Counting the levels of the arctan-regularized Coulomb potential

In the continuum in three dimensions, H = −½∇² + V(r) in atomic units, with V(r) = −arctan(0.25r)/r. For E = −0.02, −0.03 and −0.06, limit the number N(ℓ) of levels below E with angular momentum ℓ, and the total Σ(2ℓ + 1)N(ℓ).

Limits and their constants are rounded outwards to the digits shown (lower ones down, upper ones up), before being turned into whole counts. The tables' limits and the percentages come from the printed numbers.

In t = ln r, N(ℓ) counts the levels of −d²/dt² − q below −λ², where λ = ℓ + ½ and q = r²(E − V)/0.5. At E = −0.02, q = 2r arctan(0.25r) − 0.04r², which peaks at r ≈ 39 and vanishes at 75.9. As q ≤ 53.72 ≤ 7.5², only ℓ ≤ 6 can count (Hardy). Each nodal interval needs its own share of ∫q₊^p dt, where q₊ = max(q, 0) (Bargmann for p = 1, otherwise Glaser–Martin–Grosse–Thirring):
∫q₊ dt ≈ 91.682, times 1/2, gives N ≤ 45.85/λ
∫q₊² dt ≈ 3449.61, times 3/16, gives N ≤ 646.9/λ³
∫q₊⁴ dt ≈ 6981300, times 945/8192, gives N ≤ 805400/λ⁷
∫√q₊ dt ≈ 18.007, times 2/π, gives N ≤ 11.47, as V is monotonic (Calogero–Cohn)
Solvable wells in t, with y ∝ r^b, give both limits. Morse's c + A(2y − y²) has ⌈(√A − √(λ² − c))/|b| − ½⌉ levels. A negative count means none. Interval arithmetic proves:
(a) Aimed at ℓ = 4, y = r/39 allows q ≥ −8.41 + 62(2y − y²), so N ≥ ⌈7.374 − √(λ² + 8.41)⌉.
(b) Aimed at ℓ = 0, y = (r/42)^(5/4) allows q ≥ −0.63 + 52(2y − y²), so N ≥ ⌈5.268 − 4√(λ² + 0.63)/5⌉.
(c) Aimed at ℓ = 0, y = r/39 allows q ≤ 55(2y − y²), so N ≤ ⌈6.917 − λ⌉.
The table has the three integral limits that depend on λ, which are to be rounded down, and the lettered ones, which are to be rounded up. Then come the range that all the limits prove, Calogero and Cohn's included, and the true N from a validated node count.
ℓ | p=1 | p=2 | p=4 | (a) | (b) | (c) | proved | N
0 | 91.7 | 5180 | 104000000 | 4.43 | 4.51 | 6.42 | 5–7 | 5
1 | 30.6 | 192 | 47200 | 4.10 | 3.91 | 5.42 | 5–6 | 5
2 | 18.4 | 41.5 | 1320 | 3.54 | 3.16 | 4.42 | 4–5 | 4
3 | 13.1 | 15.1 | 126 | 2.82 | 2.39 | 3.42 | 3–4 | 3
4 | 10.2 | 7.10 | 21.6 | 2.02 | 1.61 | 2.42 | 3 | 3
5 | 8.34 | 3.89 | 5.30 | 1.15 | 0.82 | 1.42 | 2 | 2
6 | 7.06 | 2.36 | 1.65 | 0.25 | 0.02 | 0.42 | 1 | 1
The total, 123, is bracketed by 5 + 15 + 20 + 21 + 27 + 22 + 13 = 123 and 7 + 18 + 25 + 28 + 27 + 22 + 13 = 140. For ℓ ≤ 6, Bargmann alone allows 631, and all the integrals 285. Numerically, as λ rises from ½, N drops at λ ≈ 2.04, 3.37, 4.56, 5.70 and 6.79. These have Σλ ≈ 22.46 and Σλ³ ≈ 639.8, which are 49% and 99% of their Lieb–Thirring limits, 45.85 and 646.9.

At E = −0.03, q = 2r arctan(0.25r) − 0.06r², which peaks at r ≈ 26 and vanishes at 49.7. As q ≤ 33.19 ≤ 6.5², only ℓ ≤ 5 can count. The integrals are about 53.868, 1257.5, 975820 and 13.467, so N ≤ 26.94/λ, 235.8/λ³, 112600/λ⁷ and 8.58.
(a) Aimed at ℓ = 4, y = r/26 allows q ≥ −7.89 + 41(2y − y²), so N ≥ ⌈5.903 − √(λ² + 7.89)⌉.
(b) Aimed at ℓ = 0, y = (r/28)^(5/4) allows q ≥ −0.72 + 32(2y − y²), so N ≥ ⌈4.025 − 4√(λ² + 0.72)/5⌉.
(c) Aimed at ℓ = 0, y = r/26 allows q ≤ 34(2y − y²), so N ≤ ⌈5.331 − λ⌉.
ℓ | p=1 | p=2 | p=4 | (a) | (b) | (c) | proved | N
0 | 53.9 | 1890 | 14500000 | 3.04 | 3.23 | 4.84 | 4–5 | 4
1 | 17.96 | 69.9 | 6600 | 2.71 | 2.64 | 3.84 | 3–4 | 3
2 | 10.8 | 15.1 | 185 | 2.14 | 1.91 | 2.84 | 3 | 3
3 | 7.70 | 5.50 | 17.6 | 1.41 | 1.14 | 1.84 | 2 | 2
4 | 5.99 | 2.59 | 3.02 | 0.59 | 0.36 | 0.84 | 1 | 1
5 | 4.90 | 1.42 | 0.74 | −0.28 | −0.43 | −0.16 | 0 | 0
The total, 51, is bracketed by 4 + 9 + 15 + 14 + 9 = 51 and 5 + 12 + 15 + 14 + 9 = 55.

At E = −0.06, q = 2r arctan(0.25r) − 0.12r², which peaks at r ≈ 13 and vanishes at 23.4. As q ≤ 12.81 ≤ 4.5², only ℓ ≤ 3 can count. The integrals are about 18.490, 166.32, 19268 and 7.5270, so N ≤ 9.245/λ, 31.19/λ³, 2223/λ⁷ and 4.80.
Pöschl and Teller's c + Ay/(1 + y)² has ⌈(√(A + b²/4) − 2√(λ² − c))/b − ½⌉ levels.
(a) Aimed at ℓ = 0, y = (r/13)^(5/4) allows q ≥ −1.35 + 14(2y − y²), so N ≥ ⌈2.493 − 4√(λ² + 1.35)/5⌉.
(b) Aimed at ℓ = 2, y = (r/12)³ allows q ≤ 3.65 + 38.8y/(1 + y)², so N ≤ ⌈1.636 − 2√(λ² − 3.65)/3⌉ for λ² > 3.65.
(c) Aimed at ℓ = 0, y = r/13 allows q ≤ 13(2y − y²), so N ≤ ⌈3.106 − λ⌉.
ℓ | p=1 | p=2 | p=4 | (a) | (b) | (c) | proved | N
0 | 18.5 | 250 | 285000 | 1.48 | none | 2.61 | 2–3 | 2
1 | 6.17 | 9.25 | 131 | 0.97 | none | 1.61 | 1–2 | 2
2 | 3.70 | 1.997 | 3.65 | 0.28 | 0.57 | 0.61 | 1 | 1
3 | 2.65 | 0.73 | 0.35 | −0.46 | −0.31 | −0.39 | 0 | 0
The total, 13, is bracketed by 2 + 3 + 5 = 10 and 3 + 6 + 5 = 14.